22 particles with the inverse-cube repulsion 1/r³ in a periodic 2D cell

22 identical classical particles lie in a periodic cell of area 22, which is a √3 : 2 rectangle. They and their images interact by v(r) = 1/r³. Enclose e₀, the least value of the energy per particle e.

Bounds, including those on the frustration, are rounded outwards (lower ones down, upper ones up). Gaps come from the printed bounds.

The edges are 4.365, 5.04, and the wave exp(2πik·x) with indices (n₁ n₂) has k² = q/76.21, where q = 4n₁² + 3n₂². Take Ewald's split v = s + w with s = ∫ exp(−τr²) τ^(1/2) dτ/Γ(3/2) over τ > π, and let a hat denote the Fourier transform. Then e = b + ½ Σ s(r) + ½ Σ m ŵ(k). The first sum is over a particle's partners and images, averaged over particles, and the second over k ≠ 0, with m = |Σ exp(2πik·x)|²/484. The constant is b = [ŵ(0) − w(0)]/2 = 4.1888. Both sums are nonnegative, so e₀ ≥ 4.188.

A Bravais lattice fits if its reciprocal basis has integer indices with determinant ±22. The best found are:
basis | q | first three r (partners) | ½ Σ s | ½ Σ m ŵ | e, at most
(4 2) (3 −4) | 76, 84 | 0.999 (2), 1.05 (2), 1.212 (2) | 0.179 | 0.115 | 4.483
(4 −2) (1 5) | 76, 79 | 0.999 (2), 1.018 (2), 1.291 (2) | 0.192 | 0.122 | 4.503
(4 −1) (2 5) | 67, 91 | 0.938 (2), 1.093 (2), 1.276 (2) | 0.219 | 0.135 | 4.543
(2 −4) (5 1) | 64, 103 | 0.916 (2), 1.163 (2), 1.207 (2) | 0.237 | 0.144 | 4.570
None of 304 numerical descents beats the first.

Following Delsarte and Yudin, move a function g(x) = Σ g_k cos(2πk·x)/22 from the first sum to the second. Both stay nonnegative if g lies below s summed over images and g_k ≥ −ŵ(k), and the bound rises by [g₀ − g(0)]/2. Linear programs find g, and Taylor bounds on boxes prove the inequality. Gaps are relative to the 0.294 between b and the upper bound. Unused waves have g_k = 0, so their ½ Σ m ŵ is dropped, which is listed for the best trial on the same scale. The relaxed (dual) optimum can give an unused wave an impossible m ≤ −0.002, and the first with k² < 5.5 is named.
q up to | waves | lower bound | gap | dropped | violated | seconds
19 | 20 | 4.216 | 91% | 39% | m(0 3) = −0.036 | 0.2
48 | 46 | 4.324 | 54% | 39% | m(1 4) = −0.27 | 0.2
84 | 78 | 4.369 | 39% | 3.6% | m(1 6) = −0.12 | 0.4
163 | 150 | 4.452 | 11% | under 0.1% | m(6 3) = −0.17 | 0.4
256 | 234 | 4.456 | 9.2% | under 0.1% | m(8 2) = −0.059 | 0.9
379 | 344 | 4.456 | 9.2% | under 0.1% | m(7 8) = −0.13 | 0.8
So 4.456 ≤ e₀ ≤ 4.483.

Some waves of the best certificate, with m averaged over those related by symmetry (uncertified; 0 means zero within the solvers' tolerance):
indices | number | q | k | ŵ | ŵ + g_k | m, relaxed | m, trial
(0 1) | 2 | 3 | 0.198 | 6.26 | 6.91 | 0 | 0
(1 0) | 2 | 4 | 0.229 | 5.54 | 6.15 | 0 | 0
(1 1) | 4 | 7 | 0.303 | 4.06 | 4.56 | 0 | 0
(3 3) | 4 | 63 | 0.909 | 0.123 | 0.0355 | 0 | 0
(2 4) | 4 | 64 | 0.916 | 0.116 | 0.029 | 0 | 0
(4 0) | 2 | 64 | 0.916 | 0.116 | 0.013 | 0 | 0
(4 1) | 4 | 67 | 0.938 | 0.0994 | 0.0064 | 0 | 0
(0 5) | 2 | 75 | 0.992 | 0.0658 | 0 | 0.13 | 0
(4 2) | 4 | 76 | 0.999 | 0.0625 | 0 | 0.16 | 0.50
(1 5) | 4 | 79 | 1.018 | 0.0537 | 0 | 0.14 | 0
(3 4) | 4 | 84 | 1.050 | 0.0417 | 0 | 0.20 | 0.50
(2 5) | 4 | 91 | 1.093 | 0.0294 | 0 | 0.18 | 0
(4 3) | 4 | 91 | 1.093 | 0.0294 | 0 | 0.43 | 0
(5 0) | 2 | 100 | 1.145 | 0.0188 | 0 | 0.26 | 0
(5 1) | 4 | 103 | 1.163 | 0.0163 | 0 | 0.082 | 0
(0 6) | 2 | 108 | 1.190 | 0.0127 | 0 | 0.31 | 0
(3 5) | 4 | 111 | 1.207 | 0.0110 | 0.0051 | 0 | 0
(1 6) | 4 | 112 | 1.212 | 0.0105 | 0.0035 | 0 | 0.50
(4 4) | 4 | 112 | 1.212 | 0.0105 | 0.0035 | 0 | 0
(5 2) | 4 | 112 | 1.212 | 0.0105 | 0.0040 | 0 | 0
(7 2) | 4 | 208 | 1.652 | 0.000119 | 0.0057 | 0 | 0.50
Over all waves, and from unrounded values, the trial's ½ Σ (ŵ + g_k) m is 37% of the gap, with 22% from (7 2), and its pairs' s − g is the rest.

The infinite triangular crystal has e = 4.4464. This cell provably frustrates it, by between 0.0096 and 0.037 per particle.